Is there a gap in a qutrit chain with the moves 01 ↔ 10 and 02 ↔ 20?

Each site of an infinite chain has the states |0⟩, |1⟩, |2⟩, and H = Σhᵢ, where hᵢ acts on 2 consecutive sites as P₁ + P₂ + 2P₃, with orthogonal projectors on
P₁: 2|01⟩ − |10⟩
P₂: 2|02⟩ − |20⟩
P₃: the span of |12⟩, |22⟩
Bound Δ, the infimum of the positive spectrum over all finite defects and domain walls between zero-energy states.

All bounds are rounded outwards (lower ones down, upper ones up). The percentage after “at least” comes from the printed bounds, and is rounded down.

The moves conserve the counts N(1) and N(2). Up to period 3, the repeating patterns on which no term acts are 0 and 1.

Upper bounds. H maps a finite defect in such patterns only to other shapes and positions of it, and any positive level among these is at least Δ (z is the Bloch phase per step, tried at ±1). A search of hundreds of defects for low levels gave this example:
- …000 1 000… only hops, in steps of 1. On it 5H = 5 − 2z − 2z⁻¹. At z = 1 this is 1/5.

On 3 sites, h₁+h₂ splits the strings on which it acts into connected classes:
001 010 100 (and 3 more with this spectrum): [[4,−2,0], [−2,5,−2], [0,−2,1]]/5, eigenvalues 0, 3/5, 7/5
012 102 120 (and 1 more with this spectrum): [[14,−2,0], [−2,5,−2], [0,−2,11]]/5, characteristic polynomial 25x³ − 150x² + 271x − 134, eigenvalues 0.805, 2.30, 2.90
112 (and 3 more with this spectrum): 2
122 (and 1 more with this spectrum): 4

Lower bounds. Let εₘ be the least nonzero level of m consecutive terms with open ends. Terms more than 1 apart commute, so their products are ≥ 0, and ‖h‖ ≤ 2. Squaring the block and adding its translates, as Knabe did, then gives Δ ≥ (mεₘ − 2)/(m − 1), which no length below makes positive. Gosset and Mozgunov's weights j(m + 1 − j) on the terms give (ε₇ − 1/6) at m = 7. A semidefinite program also finds a γ for which H² − γH splits into positive m-term pieces and positive distant products, so Δ ≥ γ.
m | largest matrix | εₘ ≥ | in the class of | Gosset–Mozgunov | unknowns in the program | γ | seconds
2 | 3 | 3/5 | 001 | none | 4 | 0.199999 | 0.05
3 | 6 | 0.4343 | 0001 | none | – | not run | 0.01
4 | 10 | 0.3527 | 00001 | none | – | not run | 0.04
5 | 20 | 0.3071 | 000001 | 0.0233 | – | not run | 0.08
6 | 35 | 0.2792 | 0000001 | 0.0673 | – | not run | 0.2
7 | 70 | 0.2608 | 00000001 | 0.0941 | – | not run | 0.5

A short certificate, checked exactly, is M = {h₁,h₂} + ΣᵢΣ_P aᵢ(P) g(P) Pᵢ ≥ 0, where h = Σg(P) P:
projector | g | a₁, a₂ | g − Σa
P₁, P₂ | 1 | 2/5, 2/5 | 1/5
P₃ | 2 | 3/2, 3/10 | 1/5
The anticommutators have total weight 1 at distance 1, as in H², and farther terms commute and have products ≥ 0. So the translates of M add up to at most H² − (1/5)H, and Δ ≥ 1/5. On each class of connected states on which a term acts, M is
001 010 100 (and 3 more with this spectrum): [[8,−12,4], [−12,18,−6], [4,−6,2]]/25, eigenvalues 0 (×2), 28/25
012 102 120 (and 1 more with this spectrum): [[103,−32,4], [−32,18,−26], [4,−26,97]]/25, characteristic polynomial 125x³ − 1090x² + 2375x − 138, eigenvalues 0.0597, 3.81, 4.85
112 (and 1 more with this spectrum): 3/5
121 (and 1 more with this spectrum): 3
122 (and 1 more with this spectrum): 58/5

The certificate meets the defect's level, so Δ = 1/5 exactly. The level ε₇ exceeds Δ by at least 30%.